The vorticity at which a superconducting ring nucleates in a non-uniform field

The linearized Ginzburg–Landau operator H = (−i∇ − A)² acts on the continuum ring 2/3 < r < 1, with ∂ψ/∂r = 0 at r = 2/3 and ∂ψ/∂r = 0 at r = 1. The field is B = 8 − 8r², in the hole too, so A_φ = 4r − 2r³. Which angular factor e^(imφ) has the lowest level E, and what is E?

Bounds are rounded outwards (lower ones down, upper ones up). Gaps come from the printed numbers.

The enclosed flux is Φ = 4r² − 2r⁴ quanta, and sector m has the potential (m − Φ)²/r². Since 112/81 ≤ Φ ≤ 2, any m < 1 or m > 2 has a higher potential everywhere than the nearer of those two, and can't be lowest. Put r = 2/3 + (1/3)x and call the radial function f(x). For f > 0 obeying the boundary conditions, a sector's lowest level lies within the range of Hf/f (Barta). When its numerator and denominator are expanded in x^j(1 − x)^(n − j), with n the larger degree, Hf/f is a weighted mean of the ratios of their coefficients. Numerical solutions suggest separating the sectors at 0.6.

m = 2: Hf = [−(26244 + 26244x + 6561x²)f″ − (13122 + 6561x)f′ + (2500 − 8000x + 7600x² − 320x³ − 2216x⁴ + 64x⁵ + 304x⁶ + 64x⁷ + 4x⁸)f]/(2916 + 2916x + 729x²), with f′(1) = 0 and f′(0) = 0.
  f = 90 + 3x² − 2x³, f′ = 6x − 6x²,
  Hf/f = (67536 − 641268x + 1006428x² + 60298x³ − 160640x⁴ − 10400x⁵ + 21352x⁶ + 10384x⁷ + 1144x⁸ − 416x⁹ − 116x¹⁰ − 8x¹¹)/(262440 + 262440x + 74358x² + 2916x³ − 3645x⁴ − 1458x⁵).
The ratios are 67536/262440 ≈ 0.257, 101628/3149280 ≈ 0.032, −1691772/17132958 ≈ −0.099, −8595470/55784538 ≈ −0.154, −18112128/120794571 ≈ −0.150, −18371232/182660427 ≈ −0.101, −3625776/196829271 ≈ −0.018, 12990132/151141383 ≈ 0.086, 16533720/81048033 ≈ 0.204, 9526572/28904121 ≈ 0.330, 2834352/6169527 ≈ 0.459, 354294/597051 ≈ 0.593, all below 0.6.

m = 1: Hf = [−(26244 + 26244x + 6561x²)f″ − (13122 + 6561x)f′ + (961 + 4960x + 5656x² − 2912x³ − 2540x⁴ + 64x⁵ + 304x⁶ + 64x⁷ + 4x⁸)f]/(2916 + 2916x + 729x²).
  f = 134 − 4x² + 4x³ − x⁴, f′ = −8x + 12x² − 4x³,
  Hf/f = (338726 + 349712x + 386644x² − 274984x³ − 239129x⁴ + 37888x⁵ + 33592x⁶ + 1072x⁷ + 2116x⁸ + 896x⁹ − 64x¹⁰ − 48x¹¹ − 4x¹²)/(390744 + 390744x + 86022x² + 5832x⁴ − 729x⁶).
The ratios are 338726/390744 ≈ 0.87, 4414424/5079672 ≈ 0.87, 26589392/30173310 ≈ 0.88, 97345336/108314820 ≈ 0.90, 240056845/261767862 ≈ 0.92, 418298664/448784064 ≈ 0.93, 526249548/559798371 ≈ 0.94, 480231288/511992738 ≈ 0.94, 314719992/340825725 ≈ 0.92, 144147600/161071092 ≈ 0.89, 43719588/51303375 ≈ 0.85, 7873200/9889614 ≈ 0.80, 636417/872613 ≈ 0.73, all above 0.6.

So the ground state has m = 2. Polynomials fitted to flatten Hf/f about the numerical energies, checked exactly, for it and for m = 1, which lies about 0.732 higher:
degree | E ≥ | E ≤ | m = 1 level ≥ | ≤ | E's gap/splitting | seconds
3 | −0.01 | 0.49 | 0.64 | 0.99 | 0.68 | 0.01
4 | 0.07 | 0.23 | 0.861 | 0.893 | 0.22 | 0.02
6 | 0.1429 | 0.1456 | 0.87605 | 0.87636 | 0.0037 | 0.02
8 | 0.144178 | 0.144240 | 0.8762015 | 0.8762048 | 8.5e-5 | 0.03
11 | 0.14420888 | 0.14420904 | 0.876203165 | 0.876203179 | 2.2e-7 | 0.05

The candidate sectors' lowest levels are about 0.876 (m = 1) and 0.144 (m = 2).

The lowest sector as B is scaled:
factor | m | lower | upper
0.3 | 1 | 0.3335 | 0.3336
0.55 | 1 | 0.0183 | 0.0184
0.85 | 1 | 0.3865 | 0.3866
1 | 2 | 0.1442 | 0.1443
1.1 | 2 | 0.0732 | 0.0733
So E is lower at factor 0.55 than at 0.3, although the field is stronger.